Klein–Gordon levels of a spinless particle in the Deutsch potential, from both sides

In the continuum in three dimensions (ħ = c = 1, unit mass), (E − V)²ψ = (1 − ∇²)ψ with V = −0.4(1 − e^(−r))/r. Bound the lowest positive E for ℓ = 0, ℓ = 1 and ℓ = 2. Errors are relative to the binding energy 1 − E.

Bounds are rounded outwards (lower ones down, upper ones up). Errors come from the printed numbers.

In each sector, and for any φ(r), completing a square gives 1 − ∇² ≥ M = 1 + φ′ + (2ℓ + 2)φ/r − φ². A solution needs (E − V)² ≥ M somewhere, and V ≤ 0, so E ≥ inf L with L = V + √M. From above, a trial energy E < 1 is at or above the level once ⟨(E − V)²⟩ ≥ 1 + ⟨p²⟩ in some state, so any reduced radial function u gives E ≤ ⟨V⟩ + √(1 + ⟨p²⟩ − ⟨V²⟩ + ⟨V⟩²). From a simple start, and with coefficients from convex optimization, each step adds the term that does best and can be rounded and proved in interval arithmetic, with near ties going to the shorter formula. A few of the others, picked by rank, are compared with it, using unrounded and uncertified optima. The tables give L at a few radii, the lower bound's error, and the time to round and prove it. Errors are measured from the middle of a validated node count's interval.

Take ℓ = 0. As V ≥ −0.4/r, N = ½ + √(0.25 − 0.16) ≈ 0.800000 gives E ≥ N/√(N² + 0.16) ≥ 0.8944 (72%).
1. With φ = 0.34, M = 0.68/r + 0.8844 and L ≥ 0.9273, tightest at r ≈ 3.0.
2. Adding r/(0.25 + r²) removes 78% of the error. That gain would be 90% as large with r e^(−0.2r) and 29% with r/(5 + r). With φ = 0.3517 − 0.205r/(0.25 + r²), M = 0.7034/r + 0.87630711 − 0.615/(0.25 + r²) + 0.144197r/(0.25 + r²) + 0.367975r²/(0.25 + r²)² and L ≥ 0.936, tightest at r ≈ 0.50, 2.7 and ∞.
3. Adding r e^(−r) removes 52% of the error. That gain would be 88% as large with r/(25 + r²) and 12% with r/√(0.04 + r²). With φ = 0.3483 − 0.14r/(0.25 + r²) − 0.094r e^(−r), M = 0.6966/r + 0.87868711 − 0.42/(0.25 + r²) + 0.097524r/(0.25 + r²) − 0.282e^(−r) + 0.1594804r e^(−r) + 0.2604r²/(0.25 + r²)² − 0.02632r²e^(−r)/(0.25 + r²) − 0.008836r²e^(−2r) and L ≥ 0.9373, tightest at r ≈ 2.0 and ∞.
4. Adding r/√(0.25 + r²) removes 65% of the error. That gain would be 87% as large with e^(−2r) and 70% with e^(−0.2r). With φ = 0.15 − 0.14r/(0.25 + r²) − 0.097r e^(−r) + 0.1962r/√(0.25 + r²), φ′ + 2φ/r = 0.3/r − 0.56(3 + 4r²)/(1 + 4r²)² + 0.097(r − 3)e^(−r) + 0.3924(3 + 8r²)/(1 + 4r²)^(3/2) and L ≥ 0.93806, tightest at r ≈ 1.9 and 5.3.
A node count gives 0.9384776 < E < 0.9384777.
step | L(0.8) | L(2.2) | L(4.2) | L(7.3) | L(10) | error | time
1 | 1.0416 | 0.9308 | 0.9291 | 0.9340 | 0.9359 | 18% | 20 ms
2 | 0.9459 | 0.9366 | 0.9375 | 0.9391 | 0.9391 | 4.0% | 0.1 s
3 | 0.9480 | 0.9374 | 0.9376 | 0.9377 | 0.9380 | 1.9% | 0.2 s
4 | 0.94268 | 0.93816 | 0.93818 | 0.93827 | 0.93861 | 0.68% | 0.3 s
u = r e^(−0.29r) has ⟨p²⟩ = 0.0841, ⟨V⟩ = −3132/31205 ≈ −0.100369 and ⟨V²⟩ = 3364/254775 ≈ 0.013204, so the root is about 1.039697 and E ≤ 0.93933 (1.4%). u = r e^(−0.324√(r² + 2.25)) has ⟨p²⟩ ≈ 0.0878795, ⟨V⟩ ≈ −0.1031044 and ⟨V²⟩ ≈ 0.0135420, so the root is about 1.0416180 and E ≤ 0.938514 (0.059%). The Schrödinger level, near 0.94068 with its rest mass, is too high by about 3.6%.

Take ℓ = 1. As V ≥ −0.4/r, N = ½ + √(2.25 − 0.16) ≈ 1.94568 gives E ≥ N/√(N² + 0.16) ≥ 0.97951 (1.6%).
1. With φ = 0.2024, M = 0.8096/r + 0.95903424 and L ≥ 0.97928, tightest at r ≈ 4.8 and ∞.
2. Adding r/(25 + r²) removes 70% of the error. That gain would be 95% as large with r/√(400 + r²). With φ = 0.2004 + 0.048r/(25 + r²), M = 0.8016/r + 0.95983984 + 0.24/(25 + r²) − 0.0192384r/(25 + r²) − 0.098304r²/(25 + r²)² and L ≥ 0.97967, tightest at r ≈ 16.
3. Adding r/√(4 + r²) removes 64% of the error. That gain would be 99% as large with e^(−0.1r). With φ = 0.1 + 0.08r/(25 + r²) + 0.0979r/√(4 + r²), φ′ + 4φ/r = 0.4/r + 0.08(125 + 3r²)/(25 + r²)² + 0.3916(5 + r²)/(4 + r²)^(3/2) and L ≥ 0.979777, tightest at r ≈ 13.
A node count gives 0.979836250 < E < 0.979836251.
step | L(3) | L(6.8) | L(11) | L(18) | L(30) | error | time
1 | 0.98186 | 0.97955 | 0.97982 | 0.97978 | 0.97965 | 2.8% | 20 ms
2 | 0.98310 | 0.97968 | 0.97968 | 0.97968 | 0.97969 | 0.82% | 90 ms
3 | 0.980228 | 0.979848 | 0.979785 | 0.979805 | 0.979906 | 0.29% | 0.1 s
u = r² e^(−0.2r) has ⟨p²⟩ = 1/25 = 0.04, ⟨V⟩ = −477/12005 ≈ −0.03973344 and ⟨V²⟩ = 2839/1389150 ≈ 0.00204370, so the root is about 1.01957591 and E ≤ 0.9798425 (0.031%). u = r² e^(−0.203√(r² + 1.44)) has ⟨p²⟩ ≈ 0.040465916, ⟨V⟩ ≈ −0.039970138 and ⟨V²⟩ ≈ 0.002057129, so the root is about 1.019807040 and E ≤ 0.97983691 (0.0033%).

Take ℓ = 2. As V ≥ −0.4/r, N = ½ + √(6.25 − 0.16) ≈ 2.96779 gives E ≥ N/√(N² + 0.16) ≥ 0.9910390 (0.021%).
1. With φ = 0.1365, M = 0.819/r + 0.98136775 and L ≥ 0.99064, tightest at r ≈ 4.9 and ∞.
2. Adding r/(4 + r²) removes 99.6% of the error. That gain would be 99.9% as large with r/(1 + r). With φ = 0.13356 + 0.03245r/(4 + r²), M = 0.80136/r + 0.9821617264 + 0.22715/(4 + r²) − 0.008668044r/(4 + r²) − 0.0659530025r²/(4 + r²)² and L ≥ 0.9910394, tightest at r ≈ 10 and 30.
3. Adding e^(−0.5r) removes 39% of the error. That gain would be 66% as large with r e^(−r). With φ = 0.133563 + 0.03207r/(4 + r²) − 0.011e^(−0.5r), φ′ + 6φ/r = 0.801378/r + 0.03207(28 + 5r²)/(4 + r²)² + 0.0055(r − 12)e^(−0.5r)/r and L ≥ 0.99103998, tightest at r ≈ 7.8 and 24.
A node count gives 0.9910408960 < E < 0.9910408962.
step | L(9) | L(16) | L(25) | L(36) | L(50) | error | time
1 | 0.99111 | 0.99115 | 0.99104 | 0.99095 | 0.99087 | 4.5% | 30 ms
2 | 0.9910401 | 0.9910400 | 0.9910395 | 0.9910395 | 0.9910397 | 0.017% | 0.1 s
3 | 0.99104132 | 0.99104034 | 0.99103998 | 0.99104003 | 0.99104009 | 0.010% | 0.2 s
u = r³ e^(−0.13r) has ⟨p²⟩ = 0.0169, ⟨V⟩ ≈ −0.0173320 and ⟨V²⟩ ≈ 0.0003603, so the root is about 1.0083849 and E ≤ 0.991053 (0.14%). u = r^2.98 e^(−0.134r) has ⟨p²⟩ ≈ 0.0181979920, ⟨V⟩ ≈ −0.0179848709 and ⟨V²⟩ ≈ 0.0003884030, so the root is about 1.0090257898 and E ≤ 0.991040919 (0.00026%).

Without the node counts, the best bounds above put the steps from one of these levels to the next between 0.04126 and 0.04178, and between 0.011203 and 0.011264.